# Turning a rounded numerical certificate into a proof: 5 electrons in 4 orbitals of Cl···F···SCH₃ with F 1.69 Å from Cl and 2.82 Å from S

The reacting complex Cl···F···SCH₃, with F 1.69 Å from Cl and 2.82 Å from S, in a straight line. Its heavy atoms lie in the xy plane. We keep 5 electrons in 4 atom-centred combinations of ROHF/cc-pVDZ orbitals of the doublet, and freeze the other 46. They are 1 = sp(F→Cl), 2 = p(Cl→F), 3 = pz(F), 4 = p(S). Only the Coulomb integrals (pp|qq) and the larger exchange integrals (pq|pq) are kept, and the mean field of the others is included in h. Off-diagonal elements of h that are smaller than 30 millihartree are dropped.

H = Σ h_pq E_pq + ½ Σ (pq|rs) (E_pq E_rs − δ_qr E_ps), where E_pq = a†_p↑ a_q↑ + a†_p↓ a_q↓. It is defined by these rounded integrals, in millihartree, with h_pq = h_qp and (pq|rs) = (qp|rs) = (rs|pq). Any others are zero.
h11 = −3347, h22 = −1839, h33 = −3109, h44 = −1140, h12 = −273, h14 = −38
(11|11) = 1016, (11|22) = 418, (11|33) = 845, (11|44) = 191, (22|22) = 591, (22|33) = 355, (22|44) = 127, (33|33) = 908, (33|44) = 195, (44|44) = 473
(13|13) = 60

Proved bounds are rounded outwards, and the gaps between them come from the printed numbers. Means, estimates and other approximate numbers below are rounded one at a time, so a list of them can miss its exact total in the last digit, and one that shows as zero may just be small.

Let E be the lowest energy of 5 electrons with total spin 1/2. A numerical solver can find a sum of squares that nearly equals H − L, but its output is inexact, so it proves nothing as it stands. The aim is to repair it while giving up as little of L as possible. We keep very few digits here, so that the cost of each step shows.

## A trial state

H is small enough to diagonalize numerically, so we use the ground state and its energy to choose a short trial state, allowing up to nine configurations and 30 determinants in all. For an upper bound, mix these configurations, where |↑↓2↑⟩ means a†_1↑ a†_2↓ a†_3↑ a†_3↓ a†_4↑ acting on the vacuum, and so on:
φ1 = |↑↓2↑⟩ − |↓↑2↑⟩
φ2 = |202↑⟩
φ3 = |022↑⟩
φ4 = |2↑20⟩
φ5 = |↑220⟩
φ6 = |↑022⟩
φ7 = |0↑22⟩
The determinant |↑↓2↑⟩ has the energy −3347 − 1839 − 2·3109 − 1140 + 908 + 418 + 2·845 + 191 + 2·355 + 127 + 2·195 − 60 = −8170. By the Slater–Condon rules, the lower triangle of ⟨φi|H + 8170|φj⟩ is
φ1: 0
φ2: −546, 74
φ3: −546, 0, 697
φ4: 38, 0, 0, 149
φ5: 0, 0, −38, 273, 312
φ6: 0, 38, 0, 0, 0, 498
φ7: 38, 0, 0, 0, 0, −273, 958
Take ψ = 46 φ1 + 50 φ2 + 22 φ3 − 4 φ4 + 3 φ5 − 3 φ6 − 2 φ7. Then ⟨ψ|H + 8170|ψ⟩ = −3128070 and ⟨ψ|ψ⟩ = 7254, so E ≤ −8170 − 3128070/7254 ≤ −8601.2.

## The solver's answer

Let e_pqrs = E_pq E_rs − δ_qr E_ps, n_p = E_pp and T_pq = E_pq + E_qp, with numbers in place of subscripts, as in e1123, let N count the electrons, and let S² be the square of their total spin. P_pp = a_p↓ a_p↑ and P_pq = a_q↓ a_p↑ + a_p↓ a_q↑ remove singlet pairs. R_pq = (√2 a_q↑ a_p↑, a_q↓ a_p↑ + a_q↑ a_p↓, √2 a_q↓ a_p↓) removes a triplet pair. Products of vectors are summed over their components. We give the solver a small penalty, refined over three runs, that favours using fewer operators. Here we let the solver use only the P and R and their adjoints. The solver says that H − L ≈ Σ G_XY X†Y + Z, with L = −8607.2, where
Z = (N − 5)(−332 + 67 n1 + 33 n2 + 140 n3 + 52 n4 − 53 T12 − 25 T14 + 9 T24) + 3(S² − 0.75)
vanishes on the states in question. G should be positive semidefinite, which would make the first part a sum of squares. It has these blocks, shown by their lower triangles.

Block 1:
P11: 77
P22: 117, 179
P33: 2, 4, 0
P44: 0, −2, 0, 5
P12: −66, −101, −2, 1, 57
P14: 5, 8, 0, −1, −4, 1
P24: −9, −14, 0, 1, 8, −1, 1

Block 2:
P11†: 810
P22†: −117, 351
P33†: 58, −4, 633
P44†: 0, 2, 0, 370
P12†: 119, 153, 2, −1, 105
P14†: 20, −8, 0, 26, 0, 38
P24†: 9, 5, 0, −10, 5, 27, 22

Block 3:
P13†: 351
P23†: 26, 93
P34†: 12, −4, 4

Block 4:
R12†: 158
R14†: −4, 35
R24†: −12, 26, 20

Block 5:
R13†: 288
R23†: 26, 90
R34†: −12, 4, 1

## What is wrong with it

First, the identity isn't exact. To find the error ε = H − L − Z − Σ G X†Y, put everything in normal order, using
P_pr†P_qs = e_pqrs + e_psrq, halved for each P with two equal indices
R_pr†R_qs = e_pqrs − e_psrq
The adjoints of P and R give the same two-electron terms, along with one-electron terms and constants from their commutators. An operator and its adjoint have the same mean in a real state, so we count them together. For example, here are a few coefficients in H, less those in Z and in each block that has them:
e1122: 418 − 98.5 − 57 − 105 − 158 = −0.5
e1144: 191 − 117.5 − 1 − 38 − 35 = −0.5
e1221: 3 − 57 − 105 + 158 = −1
e2244: 127 − 83.5 − 1 − 22 − 20 = 0.5
e4444: 236.5 − 49.75 − 2.5 − 185 = −0.75
Altogether,
ε = 7.45 − 2.25 E11 − 8 E12 − 6 E14 − 2.25 E22 + 6 E24 − 1.25 E33 − 0.25 E44 − 0.25 e1111 − 0.5 e1122 − 2 e1124 + 0.5 e1133 − 0.5 e1144 − e1221 + 2 e1222 − 2 e1224 + 2 e1233 + 2 e1244 + 2 e1433 − e1441 − 0.25 e2222 + 0.5 e2233 + 0.5 e2244 − 2 e2433 − 0.25 e3333 − 0.5 e3344 − 0.75 e4444

Second, an optimal G has eigenvalues at zero, and rounding pushes some of them below it. The blocks' lowest eigenvalues, rounded down and checked exactly, are −0.62, −0.15, 3.31, 0.1 and 0.2.

## The crudest repair

The mean of each E is at most 2 in size, and that of each e at most 4. Adding up the sizes of the coefficients gives ε ≥ 7.45 − 2·26 − 4·20.5 = −126.55. A block whose lowest eigenvalue is −η is at least −η Σ X†X, and each X†X is at most its largest eigenvalue:
block 1: Σ X†X ≤ 1 + 1 + 1 + 1 + 2 + 2 + 2 = 10
block 2: Σ X†X ≤ 1 + 1 + 1 + 1 + 2 + 2 + 2 = 10
So E ≥ −8607.2 − 126.55 − 10·0.62 − 10·0.15 = −8741.45.

## Using the number of pairs

That allows every term of ε to be as bad as the limits of 2 and 4 permit, all at once, although its mean in ψ is only about −1.3. A better way is to treat ε like a Hamiltonian. For a fixed number of particles it is a constant plus a sum over pairs, with its one-particle part shared among each particle's partners. So it is at least that constant, plus the number of singlet pairs times the lowest singlet eigenvalue of that two-particle matrix, and the same for triplets. Here the electrons form 4 singlet and 6 triplet pairs, and the 3 holes 1.5 and 1.5. With the eigenvalues rounded down,
by electrons, ε ≥ 7.45 − 4·4.44 − 6·1.06 = −16.67
by holes, ε ≥ −3.55 − 1.5·1.43 − 1.5·0.2 = −5.995

The same method applies to the sum of the terms −η Σ X†X, whose mean in ψ is about −2.6. By electrons, it is at least −1.5 − 4·1.32 + 6·0.15 = −5.88. By holes, it is at least −6.2 − 1.5·0.15 + 1.5·1.24 = −4.565. So E ≥ −8607.2 − 5.995 − 4.565 = −8617.76.

## Letting the pair blocks absorb the errors

An error only matters in the directions where G is nearly zero. Elsewhere G can absorb it for nothing. The blocks of P and R are themselves a two-particle matrix for electrons, and those of their adjoints are one for holes. So add ε, and the terms −η Σ X†X of all the other blocks, to one of these before taking its lowest eigenvalues.
With block 1, by electrons, the sum is at least 5.95 − 4·3.74 − 6·0.91 = −14.47.
With blocks 2, 3, 4 and 5, by holes, the sum is at least −9.75 + 1.5·1.34 + 1.5·2.24 = −4.38.
So E ≥ −8607.2 − 4.38 = −8611.58.
We try the remaining repairs only by holes.

## Raising only the cheap diagonal entries

Adding η to every diagonal entry of a block costs η times the mean of Σ X†X. It may be cheaper to raise only the entries that its negative directions need, and among those to prefer an X†X with a small mean in ψ.
In block 1 the means are about 0.35, 0.07, 1.00, 0.00, 1.17, 0.64 and 0.36. Adding 0.5 for P11, 1.5 for P22, 0.5 for P33, 0.2 for P12, 0.3 for P14 and 0.9 for P24 makes it positive.
With these in place of the terms in η, the sum by holes is at least −8.85 + 1.5·1.18 + 1.5·1.85 = −4.305. So E ≥ −8607.2 − 4.305 = −8611.505.

## Writing out the squares instead

Another way to make a block positive is to write it as explicit squares. Complete the square on its largest diagonal entry, round the coefficients, and repeat until only rounding errors are left. Squares are positive however they are rounded, and what is left of the block joins ε.
block 1: 179|P22 + 0.65 P11 + 0.02 P33 − 0.01 P44 − 0.56 P12 + 0.04 P14 − 0.08 P24|² + 4.98|P44 + 0.23 P11 + 0.01 P33 − 0.19 P14 + 0.17 P24|²
With no terms in η, the sum by holes is then at least −0.29114 − 1.5·0.26 = −0.68114. So E ≥ −8607.2 − 0.68114 = −8607.88114.

## What each repair costs

| repair | loss from L, in millihartree |
| --- | --- |
| adding up the sizes | 134 |
| counting pairs | 10.6 |
| absorbing the errors | 4.38 |
| raising only the cheap entries | 4.30 |
| writing out the squares | 0.681 |

## Result

So, rounding outwards, −8607.9 ≤ E ≤ −8601.2 is proved for this Hamiltonian. The window is 6.7 millihartree wide. Diagonalizing in floating point gives E ≈ −8601.6, which isn't part of the proof.

# The same method for 5 electrons in 4 orbitals of Cl···F···SCH₃ with F 1.82 Å from Cl and 2.31 Å from S

The reacting complex Cl···F···SCH₃, with F 1.82 Å from Cl and 2.31 Å from S, in a straight line. Its heavy atoms lie in the xy plane. We keep 5 electrons in 4 atom-centred combinations of ROHF/cc-pVDZ orbitals of the doublet, and freeze the other 46. They are 1 = p(F→Cl), 2 = p(Cl→F), 3 = pz(F), 4 = p(S). Only the Coulomb integrals (pp|qq) and the larger exchange integrals (pq|pq) are kept, and the mean field of the others is included in h. Off-diagonal elements of h that are smaller than 30 millihartree are dropped.

H = Σ h_pq E_pq + ½ Σ (pq|rs) (E_pq E_rs − δ_qr E_ps), where E_pq = a†_p↑ a_q↑ + a†_p↓ a_q↓. It is defined by these rounded integrals, in millihartree, with h_pq = h_qp and (pq|rs) = (qp|rs) = (rs|pq). Any others are zero.
h11 = −3277, h22 = −1747, h33 = −3126, h44 = −1285, h12 = −203, h14 = −82
(11|11) = 981, (11|22) = 376, (11|33) = 839, (11|44) = 240, (22|22) = 575, (22|33) = 327, (22|44) = 140, (33|33) = 910, (33|44) = 242, (44|44) = 478
(13|13) = 53

Let E be the lowest energy of 5 electrons with total spin 1/2.

## A trial state

H is small enough to diagonalize numerically, so we use the ground state and its energy to choose a short trial state, allowing up to nine configurations and 30 determinants in all. For an upper bound, mix these configurations, where |↑↓2↑⟩ means a†_1↑ a†_2↓ a†_3↑ a†_3↓ a†_4↑ acting on the vacuum, and so on:
φ1 = |↑↓2↑⟩ − |↓↑2↑⟩
φ2 = |202↑⟩
φ3 = |022↑⟩
φ4 = |2↑20⟩
φ5 = |↑220⟩
φ6 = |↑022⟩
φ7 = |0↑22⟩
φ8 = |220↑⟩
The determinant |↑↓2↑⟩ has the energy −3277 − 1747 − 2·3126 − 1285 + 910 + 376 + 2·839 + 240 + 2·327 + 140 + 2·242 − 53 = −8132. By the Slater–Condon rules, the lower triangle of ⟨φi|H + 8132|φj⟩ is
φ1: 0
φ2: −406, 146
φ3: −406, 0, 658
φ4: 82, 0, 0, 126
φ5: 0, 0, −82, 203, 279
φ6: 0, 82, 0, 0, 0, 494
φ7: 82, 0, 0, 0, 0, −203, 853
φ8: 0, 0, 53, 0, 0, 0, 0, 619
Take ψ = 50 φ1 + 47 φ2 + 22 φ3 − 14 φ4 + 8 φ5 − 6 φ6 − 5 φ7 − φ8. Then ⟨ψ|H + 8132|ψ⟩ = −2369030 and ⟨ψ|ψ⟩ = 8015, so E ≤ −8132 − 2369030/8015 ≤ −8427.5.

## The solver's answer

Here we let the solver use only the P and R and their adjoints. The solver says that H − L ≈ Σ G_XY X†Y + Z, with L = −8437.9, where
Z = (N − 5)(−659 + 135 n1 + 58 n2 + 185 n3 + 46 n4 − 33 T12 − 21 T14 − 6 T24) + 19(S² − 0.75)
vanishes on the states in question. G should be positive semidefinite, which would make the first part a sum of squares. It has these blocks, shown by their lower triangles.

Block 1:
P11: 68
P22: 100, 179
P33: 2, 3, 0
P44: 25, −33, 0, 159
P12: −50, −82, −1, 0, 39
P14: −7, 5, 0, −35, 1, 8
P24: 0, −9, 0, 20, 2, −4, 3

Block 2:
P11†: 671
P22†: −100, 307
P33†: 51, −3, 568
P44†: −25, 33, 0, 256
P12†: 83, 115, 1, 0, 67
P14†: 28, −5, 0, 56, 2, 36
P24†: 0, 15, 0, −14, 8, 21, 29

Block 3:
P13†: 300
P23†: 17, 56
P34†: 11, 3, 20

Block 4:
R12†: 87
R14†: 3, 25
R24†: −11, 17, 13

Block 5:
R13†: 228
R23†: 17, 37
R34†: −11, −3, 1

## What is wrong with it

First, the identity isn't exact.
For example, here are a few coefficients in H, less those in Z and in each block that has them:
e1122: 376 − 183.5 − 39 − 67 − 87 = −0.5
e1144: 240 − 171.5 − 8 − 36 − 25 = −0.5
e1244: 66 + 8 − 42 − 34 = −2
e2244: 140 − 94.5 − 3 − 29 − 13 = 0.5
e4444: 239 − 31.75 − 79.5 − 128 = −0.25
Altogether,
ε = −6.85 + 1.75 E11 + 6 E12 + 6 E14 − 0.25 E22 + 0.75 E33 + 1.75 E44 + 0.25 e1111 − 0.5 e1122 + 0.5 e1133 − 0.5 e1144 + 2 e1224 − 2 e1233 − 2 e1244 − 2 e1433 + 0.75 e2222 + 0.5 e2233 + 0.5 e2244 + 0.25 e3333 − 0.5 e3344 − 0.25 e4444

Second, an optimal G has eigenvalues at zero, and rounding pushes some of them below it. The blocks' lowest eigenvalues, rounded down and checked exactly, are −0.59, −0.17, 19.41, −0.35 and 0.33.

## The crudest repair

Adding up the sizes of the coefficients gives ε ≥ −6.85 − 2·16.5 − 4·12.5 = −89.85. A block whose lowest eigenvalue is −η is at least −η Σ X†X, and each X†X is at most its largest eigenvalue:
block 1: Σ X†X ≤ 1 + 1 + 1 + 1 + 2 + 2 + 2 = 10
block 2: Σ X†X ≤ 1 + 1 + 1 + 1 + 2 + 2 + 2 = 10
block 4: Σ X†X ≤ 6 + 6 + 6 = 18
So E ≥ −8437.9 − 89.85 − 10·0.59 − 10·0.17 − 18·0.35 = −8541.65.

## Using the number of pairs

That allows every term of ε to be as bad as the limits of 2 and 4 permit, all at once, although its mean in ψ is only about −0.4. A better way is to treat ε like a Hamiltonian. Here the electrons form 4 singlet and 6 triplet pairs, and the 3 holes 1.5 and 1.5. With the eigenvalues rounded down,
by electrons, ε ≥ −6.85 − 4·1.93 − 6·0.2 = −15.77
by holes, ε ≥ 3.15 − 1.5·3.12 − 1.5·2.79 = −5.715

The same method applies to the sum of the terms −η Σ X†X, whose mean in ψ is about −3.6. By electrons, it is at least −8 − 4·0.68 + 6·0.6 = −7.12. By holes, it is at least −5.9 − 1.5·0.17 + 1.5·1.07 = −4.55. So E ≥ −8437.9 − 5.715 − 4.55 = −8448.165.

## Letting the pair blocks absorb the errors

The blocks of P and R are themselves a two-particle matrix for electrons, and those of their adjoints are one for holes. So add ε, and the terms −η Σ X†X of all the other blocks, to one of these before taking its lowest eigenvalues.
With block 1, by electrons, the sum is at least −14.85 + 4·0.56 + 6·0.41 = −10.15.
With blocks 2, 3, 4 and 5, by holes, the sum is at least −2.75 − 1.5·1.01 + 1.5·0.18 = −3.995.
So E ≥ −8437.9 − 3.995 = −8441.895.
We try the remaining repairs only by holes.

## Raising only the cheap diagonal entries

In block 1 the means are about 0.30, 0.07, 1.00, 0.01, 1.28, 0.59 and 0.38. Adding 0.5 for P11, 0.7 for P33, 0.6 for P12 and 0.6 for P24 makes it positive.
With these in place of the terms in η, the sum by holes is at least −0.45 − 1.5·1.48 − 1.5·0.35 = −3.195. So E ≥ −8437.9 − 3.195 = −8441.095.

## Writing out the squares instead

block 1: 179|P22 + 0.56 P11 + 0.02 P33 − 0.18 P44 − 0.46 P12 + 0.03 P14 − 0.05 P24|² + 153|P44 + 0.28 P11 − 0.1 P12 − 0.22 P14 + 0.12 P24|²
With no terms in η, the sum by holes is then at least 3.9024 − 1.5·1.96 − 1.5·1.51 = −1.3026. So E ≥ −8437.9 − 1.3026 = −8439.2026.

## What each repair costs

| repair | loss from L, in millihartree |
| --- | --- |
| adding up the sizes | 104 |
| counting pairs | 10.3 |
| absorbing the errors | 4.00 |
| raising only the cheap entries | 3.19 |
| writing out the squares | 1.30 |

## Result

So, rounding outwards, −8439.3 ≤ E ≤ −8427.5 is proved for this Hamiltonian. The window is 11.8 millihartree wide. Diagonalizing in floating point gives E ≈ −8429.2, which isn't part of the proof.

# The same method for 5 electrons in 4 orbitals of Cl···F···SCH₃ with F 3.77 Å from Cl and 1.66 Å from S

The reacting complex Cl···F···SCH₃, with F 3.77 Å from Cl and 1.66 Å from S, in a straight line. Its heavy atoms lie in the xy plane. We keep 5 electrons in 4 atom-centred combinations of ROHF/cc-pVDZ orbitals of the doublet, and freeze the other 46. They are 1 = sp(F→S), 2 = p(S→F), 3 = pz(F), 4 = p(Cl). Only the Coulomb integrals (pp|qq) and the larger exchange integrals (pq|pq) are kept, and the mean field of the others is included in h. Off-diagonal elements of h that are smaller than 30 millihartree are dropped.

H = Σ h_pq E_pq + ½ Σ (pq|rs) (E_pq E_rs − δ_qr E_ps), where E_pq = a†_p↑ a_q↑ + a†_p↓ a_q↓. It is defined by these rounded integrals, in millihartree, with h_pq = h_qp and (pq|rs) = (qp|rs) = (rs|pq). Any others are zero.
h11 = −3422, h22 = −1691, h33 = −3064, h44 = −1097, h12 = −323
(11|11) = 1048, (11|22) = 429, (11|33) = 839, (11|44) = 137, (22|22) = 530, (22|33) = 359, (22|44) = 104, (33|33) = 895, (33|44) = 143, (44|44) = 543
(13|13) = 70

Let E be the lowest energy of 5 electrons with total spin 1/2.

## A trial state

H is small enough to diagonalize numerically, so we use the ground state and its energy to choose a short trial state, allowing up to nine configurations and 30 determinants in all. For an upper bound, mix these configurations, where |202↑⟩ means a†_1↑ a†_1↓ a†_3↑ a†_3↓ a†_4↑ acting on the vacuum, and so on:
φ1 = |202↑⟩
φ2 = |↑↓2↑⟩ − |↓↑2↑⟩
φ3 = |022↑⟩
The determinant |202↑⟩ has the energy −2·3422 − 2·3064 − 1097 + 1048 + 895 + 4·839 + 2·137 + 2·143 − 2·70 = −8350. By the Slater–Condon rules, the lower triangle of ⟨φi|H + 8350|φj⟩ is
φ1: 0
φ2: −646, 378
φ3: 0, −646, 1098
Take ψ = 50 φ1 + 33 φ2 + 14 φ3. Then ⟨ψ|H + 8350|ψ⟩ = −2101854 and ⟨ψ|ψ⟩ = 4874, so E ≤ −8350 − 2101854/4874 ≤ −8781.2.

## The solver's answer

Here we let the solver use only the P and R and their adjoints. The solver says that H − L ≈ Σ G_XY X†Y + Z, with L = −8784.9, where
Z = (N − 5)(−160 + 24 n1 + 54 n2 + 129 n3 − 13 n4 − 60 T12) + 55(S² − 0.75)
vanishes on the states in question. G should be positive semidefinite, which would make the first part a sum of squares. It has these blocks, shown by their lower triangles.

Block 1:
P11: 53
P22: 109, 225
P33: 2, 4, 0
P12: −58, −121, −2, 65

Block 2:
P14: 15
P24: −24, 40

Block 3:
P11†: 1030
P22†: −109, 281
P33†: 68, −4, 720
P12†: 118, 180, 2, 152

Block 4:
P44†: 652

Block 5:
P13†: 419
P23†: 30, 130

Block 6:
P14†: 90
P24†: 54, 33

Block 7:
P34†: 55

Block 8:
R12†: 162

Block 9:
R13†: 294
R23†: 30, 74

Block 10:
R14†: 49
R24†: 30, 18

## What is wrong with it

First, the identity isn't exact.
For example, here are a few coefficients in H, less those in Z and in each block that has them:
e1122: 429 − 50.5 − 65 − 152 − 162 = −0.5
e1133: 839 − 125.5 − 419 − 294 = 0.5
e1144: 137 + 16.5 − 15 − 90 − 49 = −0.5
e1441: 55 − 15 − 90 + 49 = −1
e2244: 104 − 13.5 − 40 − 33 − 18 = −0.5
Altogether,
ε = 3.15 − 1.25 E11 − 2 E12 + 1.75 E22 − 1.25 E33 + 0.75 E44 − 0.25 e1111 − 0.5 e1122 + 0.5 e1133 − 0.5 e1144 + 2 e1222 − e1441 − 0.75 e2222 − 0.5 e2233 − 0.5 e2244 − e2332 − 0.25 e3333 − 0.5 e3344 − 0.25 e4444

Second, an optimal G has eigenvalues at zero, and rounding pushes some of them below it. The blocks' lowest eigenvalues, rounded down and checked exactly, are −0.39, 0.43, 0.57, 652, 126.91, 0.44, 55, 162, 69.98 and −0.27.

## The crudest repair

Adding up the sizes of the coefficients gives ε ≥ 3.15 − 2·7 − 4·8.5 = −44.85. A block whose lowest eigenvalue is −η is at least −η Σ X†X, and each X†X is at most its largest eigenvalue:
block 1: Σ X†X ≤ 1 + 1 + 1 + 2 = 5
block 10: Σ X†X ≤ 6 + 6 = 12
So E ≥ −8784.9 − 44.85 − 5·0.39 − 12·0.27 = −8834.94.

## Using the number of pairs

That allows every term of ε to be as bad as the limits of 2 and 4 permit, all at once, although its mean in ψ is only about −1.7. A better way is to treat ε like a Hamiltonian. Here the electrons form 4 singlet and 6 triplet pairs, and the 3 holes 1.5 and 1.5. With the eigenvalues rounded down,
by electrons, ε ≥ 3.15 − 4·1.68 − 6·0.63 = −7.35
by holes, ε ≥ −3.85 − 1.5·0.75 + 1.5·1.25 = −3.1

The same method applies to the sum of the terms −η Σ X†X, whose mean in ψ is about −1.8. By electrons, it is at least −3.24 − 4·0.39 + 6·0.06 = −4.44. By holes, it is at least −1.95 − 1.5·0.15 = −2.175. So E ≥ −8784.9 − 3.1 − 2.175 = −8790.175.

## Letting the pair blocks absorb the errors

The blocks of P and R are themselves a two-particle matrix for electrons, and those of their adjoints are one for holes. So add ε, and the terms −η Σ X†X of all the other blocks, to one of these before taking its lowest eigenvalues.
With blocks 1 and 2, by electrons, the sum is at least −0.09 − 4·1.23 − 6·0.22 = −6.33.
With blocks 3, 4, 5, 6, 7, 8, 9 and 10, by holes, the sum is at least −5.8 + 1.5·0.44 + 1.5·1.37 = −3.085.
So E ≥ −8784.9 − 3.085 = −8787.985.
We try the remaining repairs only by holes.

## Raising only the cheap diagonal entries

In block 1 the means are about 0.51, 0.04, 1.00 and 0.89. Adding 1.4 for P22 and 0.2 for P33 makes it positive.
With these in place of the terms in η, the sum by holes is at least −5.45 + 1.5·0.57 + 1.5·1.35 = −2.57. So E ≥ −8784.9 − 2.57 = −8787.47.

## Writing out the squares instead

block 1: 225|P22 + 0.48 P11 + 0.02 P33 − 0.54 P12|²
With no terms in η, the sum by holes is then at least −4 + 1.5·0.18 + 1.5·1.29 = −1.795. So E ≥ −8784.9 − 1.795 = −8786.695.

## What each repair costs

| repair | loss from L, in millihartree |
| --- | --- |
| adding up the sizes | 50.0 |
| counting pairs | 5.28 |
| absorbing the errors | 3.08 |
| raising only the cheap entries | 2.57 |
| writing out the squares | 1.79 |

## Result

So, rounding outwards, −8786.7 ≤ E ≤ −8781.2 is proved for this Hamiltonian. The window is 5.5 millihartree wide. Diagonalizing in floating point gives E ≈ −8781.4, which isn't part of the proof.